Completing the square for H₉⁸⁺ as an octagonal pyramid

Nuclei 1–8 (charge 1) are at height z = 0, 1.56 from the z axis, at azimuths 0°, 45°, …, 315°; nucleus 9 (charge 1) is at (0,0,0.72). They are held fixed. An electron in ℝ³, at distances r₁, …, r₉ from them, has H = −½Δ − 1/r₁ − … − 1/r₉ in atomic units. We bound its ground energy E from below by an inequality that holds point by point.

Bounds are rounded outwards (lower ones down, upper ones up). Gaps, and the percentages of them closed, come from the printed numbers.

For any real vector field F, ‖∇ψ + Fψ‖² ≥ 0 shows that E is at least the infimum of W = V + ½div F − ½|F|², V being H's potential. With unit vectors uᵢ pointing away from the nuclei, div uᵢ = 2/rᵢ. So F = u₁ + u₂ + u₃ + u₄ + u₅ + u₆ + u₇ + u₈ + u₉ cancels V exactly, but reaches |F| = 9 far away and proves only E ≥ −40.5.

The point group C₈v makes the sites within {1–8} equivalent. The distances are
site | to 1–8 | to 9
1 | 1.19 (×2), 2.21 (×2), 2.88 (×2), 3.12 | 1.72
9 | 1.72 (×8) | –

Keep those cusps but let F = Σ fᵢuᵢ weaken with tᵢ = rᵢ/(rᵢ + 1.5). Then V + ½div F = Σ [(fᵢ − Zᵢ)/rᵢ + ½uᵢ·∇fᵢ], Zᵢ being the charges. Tuning the coefficients, and then searching among round ones nearby, gives
f₁ = 1 − 2.2t₁ − 4.5t₁² + 1.2t₁(t₂+t₈) + 3.6t₁(t₃+t₇) − t₁(t₄+t₆) − 2t₁t₅ + 0.5t₁t₉,
f₉ = 1 − 1.8t₉ − 3.4t₉² + 0.5t₉(t₁+t₂+t₃+t₄+t₅+t₆+t₇+t₈),
and the others by symmetry. Far away every t is 1, so Σ fᵢ = 8×0.4 + (−0.2) = 3 and W = −4.5. At some nearer points, in floating point, with W from the two rounded columns before it:
point | all tᵢ | all fᵢ | V + ½div F | ½F² | W
centroid | 0.51 0.51 0.51 0.51 0.51 0.51 0.51 0.51 0.30 | 0.24 0.24 0.24 0.24 0.24 0.24 0.24 0.24 0.77 | −5.323 | 0.224 | −5.547
midway 1–2 | 0.28 0.28 0.53 0.62 0.66 0.66 0.62 0.53 0.52 | 0.80 0.80 −0.19 −0.17 0.59 0.59 −0.17 −0.19 0.24 | −4.923 | 0.420 | −5.343
midway 1–9 | 0.36 0.45 0.54 0.60 0.61 0.60 0.54 0.45 0.36 | 0.60 0.32 0.01 0.19 0.36 0.19 0.01 0.32 0.65 | −5.292 | 0.195 | −5.487
midway 1–3 | 0.42 0.23 0.42 0.56 0.62 0.64 0.62 0.56 0.47 | 0.32 0.89 0.32 −0.26 0.25 0.59 0.25 −0.26 0.37 | −5.344 | 0.034 | −5.378
midway 1–4 | 0.49 0.41 0.41 0.49 0.56 0.59 0.59 0.56 0.38 | 0.18 0.46 0.46 0.18 0.12 0.28 0.28 0.12 0.59 | −5.387 | 0.154 | −5.541
At a nucleus W stays finite, but can depend on the direction of approach: −4.95 ± 0.45 at 1 and −5.00 ± 0.17 at 9. The lowest value that a search finds is −5.584, at the distances 3.3, 3.1, 2.4, 1.3, 0.23, 1.3, 2.4, 3.1, 1.9 from the nuclei. Points prove nothing between them, so interval arithmetic covers space, up to symmetry, with about 60000 boxes, and proves W ≥ −5.59 in all of them and beyond. Hence E ≥ −5.59.

W is concave in the coefficients, so tuning them is a convex problem. The proved floors below come from unrounded coefficients, tuned with a penalty on their size and a margin far away to spare boxes; the last column is the optimum without those, on sample points and uncertified. If ten million boxes give no proof, the penalty is raised, and the table counts only the last try. Gaps are measured from the top of −5.4074 ≤ E ≤ −5.4055, which 18 Sturmian shells give in 2.3 s.
terms in fᵢ | coefficients | E ≥ | gap/(−E) | boxes | time | optimum
tᵢ | 2 | −7.29 | 35% | 1000 | 0.3 s | −7.19
up to tᵢ² | 4 | −7.19 | 33% | 2000 | 0.4 s | −7.12
up to tᵢ⁴ | 8 | −5.87 | 8.6% | 20000 | 0.5 s | −5.82
up to tᵢ², tᵢtⱼ | 10 | −5.55 | 2.7% | 100000 | 1.9 s | −5.53
up to tᵢ³, tᵢtⱼ | 12 | −5.465 | 1.1% | 900000 | 8.8 s | −5.450
up to tᵢ⁴, tᵢtⱼ, tᵢ²tⱼ, tᵢtⱼ² | 26 | −5.442 | 0.68% | 2000000 | 16 s | −5.424

From the optimum −7.12, two more powers of tᵢ close 76% of the gap, and the products tᵢtⱼ instead close 93%. Leaving out one product and its symmetric partners lowers the optimum −5.53 to −5.70 for t₁t₉ (1.72 apart), but widens the fourth row's optimal gap by under a fifth for t₁t₂ (1.19 apart), t₁t₃ (2.21 apart), t₁t₄ (2.88 apart) or t₁t₅ (3.12 apart).